Free energy of the three-species Widom–Rowlinson gas on the kagome lattice

The infinite kagome lattice has sites A, B and C in each cell (x,y). The bonds are A–B, A–B(−1,0), A–C, A–C(0,−1), B–C, B–C(1,−1) and their translates, where a bare letter means cell 0. Each site is empty (0, with n = 0) or holds a particle a, b or c (n = 1). cᵢⱼ is 1 for two particles of different species and otherwise 0. The Boltzmann weight has a factor (1 − cᵢⱼ) for each bond and (1/2)^nᵢ for each site. Z sums these weights on a box of N sites with free boundaries. Bound p = lim (ln Z)/N, which is −βf per site.

Bounds are rounded outwards (lower ones down, upper ones up). Gaps and percentages come from the printed numbers.

Give the states 0, a, b, c independent probabilities (1, 0, 0, 0) on A and B; (2/5, 1/5, 1/5, 1/5) on C, which breaks no exclusion. By Gibbs–Bogoliubov, p is at least any state's entropy plus its mean log weight, here 0.4441 + (1/5) ln(1/2), so p ≥ 0.3054.

Order the sites by y, then x, then letter, and write the weight as a product of one factor W per site, which depends on that site and on a few earlier ones, its shield. Summing over the last site turns its W into a number R(shield), and so on backwards, so each site multiplies Z by between min R and max R. Moving a positive factor from some sites in one W to their translates in another leaves p unchanged, and can make R more even. Each site is numbered 0, and its shield 1, 2, … is the first k of its list.
A: B(−1,0), C(0,−1), C(1,−1), C(−1,0), C(2,−1), C(−2,0)
B: A, C(1,−1), C(2,−1), C(−1,0), C(3,−1), C(−2,0)
C: B, A, C(−1,0), C(2,−1), C(−2,0), C(1,−1)
Shield states are listed up to permuting the species. States that break an exclusion within the shield cannot occur, and are left out.

With nothing moved, only the sites that interact with site 0 matter.
A: With the exclusion already obeyed on 1–2, W = (1 − c₀₁)(1 − c₀₂) · (1/2)^n₀, so R(00) = 1 + 3×1/2 = 5/2, R(0a) = R(a0) = R(aa) = 1 + 1/2 = 3/2.
B: W = (1 − c₀₁)(1 − c₀₂) · (1/2)^n₀, so R(00) = 1 + 3×1/2 = 5/2, R(0a) = R(a0) = R(aa) = 1 + 1/2 = 3/2, R(ab) = 1.
C: With the exclusion already obeyed on 1–2, W = (1 − c₀₁)(1 − c₀₂) · (1/2)^n₀, so R(00) = 1 + 3×1/2 = 5/2, R(0a) = R(a0) = R(aa) = 1 + 1/2 = 3/2.
Hence 3/2 × 1 × 3/2 ≤ e^(3p) ≤ 5/2 × 5/2 × 5/2, and 0.270 ≤ p ≤ 0.917.

At k = 2, move factors from 1 of A to 0 of B; 2 of A to 0 of C; 2 of B to 0 of C; 2 of C to 0 of A; 1 of C to 0 of B; 1,2 of A to 0,2 of B and 1,2 of C to 0,1 of B.
A: With the exclusion already obeyed on 1–2, W = (1 − c₀₁)(1 − c₀₂) · (1/2)^n₀ · (3/2)^(n₁ − n₁n₂ + n₂) · (7/10)^n₀, so R(00) = 1 + 3×7/20 = 41/20, R(0a) = R(a0) = R(aa) = 3/2 + 21/40 = 81/40.
B: W = (1 − c₀₁)(1 − c₀₂) · (1/2)^n₀ · (2/3)^(n₀ − n₀n₂) · (6/5)^n₂ · (7/10)^(n₀ − n₀n₁), so R(00) = 1 + 3×7/30 = 17/10, R(0a) = 6/5 + 21/50 = 81/50, R(a0) = 1 + 1/3 = 4/3, R(aa) = 6/5 + 3/5 = 9/5, R(ab) = 6/5.
C: With the exclusion already obeyed on 1–2, W = (1 − c₀₁)(1 − c₀₂) · (1/2)^n₀ · (2/3)^n₀ · (5/6)^n₀ · (10/7)^(n₁ − n₁n₂ + n₂), so R(00) = 1 + 3×5/18 = 11/6, R(0a) = R(a0) = R(aa) = 10/7 + 25/63 = 115/63.
Hence 81/40 × 6/5 × 115/63 ≤ e^(3p) ≤ 41/20 × 9/5 × 11/6, and 0.496 ≤ p ≤ 0.638.

At k = 3, move factors from 1 of A to 0 of B; 2 of A to 0 of C; 2 of C to 0 of A; 1 of C to 0 of B; 1,2 of A to 0,2 of B; 1,2 of C to 0,1 of B and 1,2 of B to 0,3 of A.
A: With the exclusion already obeyed on 1–2, W = (1 − c₀₁)(1 − c₀₂) · (1/2)^n₀ · (3/2)^(−n₀ + n₁ − n₁n₂ + n₂) · (3/4)^c₀₃, so R(00a) = 1 + 1/3 + 2×1/4 = 11/6, R(0ab) = R(a0b) = R(aab) = 3/2 + 3/8 = 15/8, and otherwise R = 2.
B: W = (1 − c₀₁)(1 − c₀₂) · (1/2)^n₀ · (2/3)^(2n₀ − n₀n₁ − n₀n₂) · (4/3)^c₁₂, so R(000) = R(00a) = 1 + 3×2/9 = 5/3, R(aa0) = R(aaa) = R(aab) = 1 + 1/2 = 3/2, and otherwise R = 4/3.
C: With the exclusion already obeyed on 1–2, W = (1 − c₀₁)(1 − c₀₂) · (1/2)^n₀ · (2/3)^(n₀ − n₁ + n₁n₂ − n₂), and R = 1 + 3×1/3 = 2 always.
Hence 11/6 × 4/3 × 2 ≤ e^(3p) ≤ 2 × 5/3 × 2, and 0.528 ≤ p ≤ 0.633.

Next, arbitrary moved factors are optimized for each side separately, the lower one by a local search. The upper bound is then the Markov entropy decomposition, which replaces the entropy per site by that of a site given its shield. Gaps are relative to Δ ≈ 0.586, the midpoint of the best bounds.
k | shield states | p ≥ | p ≤ | gap/Δ | time
2 | 13 | 0.576 | 0.621 | 7.7% | 0.2 s
3 | 37 | 0.5845 | 0.5886 | 0.70% | 0.2 s
4 | 113 | 0.5850 | 0.5873 | 0.39% | 0.3 s
5 | 401 | 0.58542 | 0.58599 | 0.097% | 0.5 s
6 | 1,377 | 0.58559 | 0.58572 | 0.022% | 3 s

Adding C(1,−1) for A, C(2,−1) for B and C(−1,0) for C at k = 3 divides the gap by 11, while adding C(−1,0) for A, C(−1,0) for B and C(2,−1) for C at k = 4 removes 44% of it. The Bethe approximation, 0.58512, lies 0.080% of Δ below the best lower bound. At k = 5, the upper bound is 0.917 with nothing moved, 0.6932 with one-site factors, 0.58735 with pairs, 0.58600 with triples and 0.58599 with four-site factors, as with all factors.

The local distribution that attains the k = 6 upper bound has, uncertified, ⟨nᵢ⟩ = 0.322, against 0.200 in the product state. With the weight (1/2)^(nᵢ) changed to w^(nᵢ), the bounds on p are these.
w | product state ≥ | k = 5 ≥ | k = 5 ≤
1/5 | 0.156 | 0.338242 | 0.338277
1/3 | 0.231 | 0.46473 | 0.46489
2/5 | 0.262 | 0.51670 | 0.51699
1/2 | 0.305 | 0.58542 | 0.58599
3/5 | 0.343 | 0.64587 | 0.64684
2/3 | 0.366 | 0.6826 | 0.6840
4/5 | 0.407 | 0.7494 | 0.7517